Exactly solvable pieces for the SU(6) Heisenberg model on the triangle-decorated tungsten carbide net, J = (1, 3/4)

SU(6) spins, each with six colours, sit on the infinite tungsten carbide net with an extra site joined to both ends of every bond. Its 3D cell has eight sites (A1, A2, B1 to B6), and A2(−1,0,0) is A2 shifted by (−1,0,0) cells. Each cell's 18 bonds form two symmetry classes:
class 1, J₁ = 1: A1–A2, A1–A2(−1,0,0), A1–A2(0,1,0), A1–A2(0,0,1), A1–A2(−1,0,1), A1–A2(0,1,1) (original bonds, making a connected net)
class 2, J₂ = 3/4: A1–B1, A1–B2, A1–B3, A1–B4, A1–B5(0,1,1), A1–B6(−1,0,0), A2–B1, A2–B2(0,0,−1), A2–B3(1,0,−1), A2–B4(0,−1,0), A2–B5, A2–B6 (making a connected net)
H = Σ J Pᵢⱼ counts each bond once, and Pᵢⱼ swaps two sites' colours. Bound the ground-state energy per site, e.

Decimal bounds are rounded outwards (lower ones down, upper ones up). Gaps and percentages come from the printed numbers.

Let pₖ be the mean of ⟨P⟩ over class k. The classes have 3/4 and 3/2 bonds per site, so e = (3/4)p₁ + (9/8)p₂. An operator inequality on a small piece, averaged over its symmetry copies, constrains p₁ and p₂ in any state. Minimizing e under such constraints gives a lower bound. A piece's sites are numbered as listed. The sum C of all swaps within a set equals Σ (column − row) over the boxes of its Young diagram, which has at most six rows, and subsets' diagrams combine by the Littlewood–Richardson rule. Diagrams are given by row lengths, in the order of the C terms.

Single bonds allow −1 ≤ p₁, p₂ ≤ 1, so e ≥ −15/8, with the optimum p = (−1, −1).

Stars.
(a) On the six-arm star {A1, B1, B2, B3, B4, B6(−1,0,0), B5(0,1,1)}, P₁₂+P₁₃+P₁₄+P₁₅+P₁₆+P₁₇ = C(1…7) − C(2…7) has minimum −5, at [2,1⁵] [2,1⁴] (C = −14, −9), and next −4, for example at [2,2,1³] [2,2,1,1] (C = −9, −5). Its six bonds of class 2 give 6p₂ ≥ −5, which the last optimum's −6 violates.
(b) On the twelve-arm star {A1, A2, B1, B2, B3, B4, A2(−1,0,0), A2(0,1,0), A2(0,0,1), B6(−1,0,0), A2(−1,0,1), A2(0,1,1), B5(0,1,1)}, P₁₂+P₁₃+P₁₄+P₁₅+P₁₆+P₁₇+P₁₈+P₁₉+P₁,₁₀+P₁,₁₁+P₁,₁₂+P₁,₁₃ = C(1…13) − C(2…13) has minimum −5, at [3,3,2³,1] [3,3,2³] (C = −17, −12), [3³,2,1,1] [3³,2,1] (C = −14, −9), [4,2⁴,1] [4,2⁴] (C = −15, −10) and others, and next −4. Its six class-1 and six class-2 bonds give 6p₁ + 6p₂ ≥ −5, which the last optimum's −12 violates.
By (a) and (b), e = (1/16)(6p₂) + (1/8)(6p₁ + 6p₂) ≥ −5/16 − 5/8 = −15/16, now at p = (0, −5/6).

Simplices gain nothing, as p = (0, −5/6) still satisfies the one inequality kept for these pieces: p₁ + 2p₂ ≥ −3, from equal weights on the triangle {A1, A2, B1}.

Complete multipartite pieces gain nothing, as p = (0, −5/6) still satisfies the one inequality kept for these pieces: 4p₁ ≥ −4, from equal weights on the square {A1, A1(1,0,0), A2, A2(0,0,1)} (opposite corners first).

Pieces with weighted inner bonds.
(c) On the triangle {B1, A1, A2}, 2(P₁₂+P₁₃) − P₂₃ = 2C(1…3) − 3C(2,3) has minimum −3, at [1³] [1,1] (C = −3, −1) and [2,1] [2] (C = 0, 1), and next 3, for example at [2,1] [1,1] (C = 0, −1). Its bonds 2–3 (class 1) and 1–2, 1–3 (class 2), counted with their weights, give −p₁ + 4p₂ ≥ −3, which the last optimum's −10/3 violates.
By (b) and (c), e = (11/80)(6p₁ + 6p₂) + (3/40)(−p₁ + 4p₂) ≥ −11/16 − 9/40 = −73/80, now at p = (−1/15, −23/30).

Trial states give upper bounds.
A group of n sites, antisymmetrized in n colours, has P = −1 inside. Between groups of n and m sites with s colours in common, ⟨P⟩ = s/(nm).
Colour {A1, A2, B1, B3, B5} with 1,2,3,4,5, {B2} with 6, {B4} with 6 and {B6} with 6, and repeat in every cell. Then p₁ = (−1 + 5 × 1/5)/6 = 0 and p₂ = (4 × (−1) + 6 × 0 + 2 × 1/5)/12 = −3/10, so e ≤ −27/80 = −0.3375.
Colour {A1, B2, A2(−1,0,0), B3(0,0,−1), B5(−1,0,0), B6(−1,0,0)} with 1,2,3,4,5,6, {B1} with 1 and {B4} with 1, and repeat in every cell. Then p₁ = (−1 + 5 × 1/6)/6 = −1/36 and p₂ = (5 × (−1) + 7 × 1/6)/12 = −23/72, so e ≤ −73/192 < −0.3802.
Random colours have e = 5/16, and the second state gains 133/192 on that.

Each row keeps the pieces above it, except in the last column. Gaps run from the exact fractions above to the −73/192 of the second state, relative to that gain.
pieces added | inequalities kept for these pieces (the strongest for each left side) | e ≥ | gap | e ≥ from these and single bonds
single bonds | 4 | −1.8750 | 216% | −1.8750
stars | 7 | −0.9375 | 80% | −0.9375
simplices | 1 | −0.9375 | 80% | −1.8750
complete multipartite pieces | 1 | −0.9375 | 80% | −1.8750
pieces with weighted inner bonds | 14 | −0.9125 | 77% | −1.8750
Of the inequalities kept in all rows together, 18 aren't printed above, as no bound in the table needs them.

So −0.9125 ≤ e ≤ −0.3802. The second state leaves slack 35/12 in (b) and 7/4 in (c). Multiplied by 11/80 and 3/40, that is 75% and 25% of the gap of 511/960. With e ≤ −73/192, single bonds and the lettered inequalities force p₁ ≤ 0.450; −0.767 ≤ p₂ ≤ 0.329.

Varying J₂ alone also uses:
  6p₁ ≥ −5, from equal weights on the six-arm star {A1, A2, A2(−1,0,0), A2(0,1,0), A2(0,0,1), A2(−1,0,1), A2(0,1,1)}
The bound is then a broken line:
J₂ | optimal p | e ≥
0 to 1/2 | (−5/6, 0) | −5/8
1/2 to 2 | (−1/15, −23/30) | −1/20 − (23/20)J₂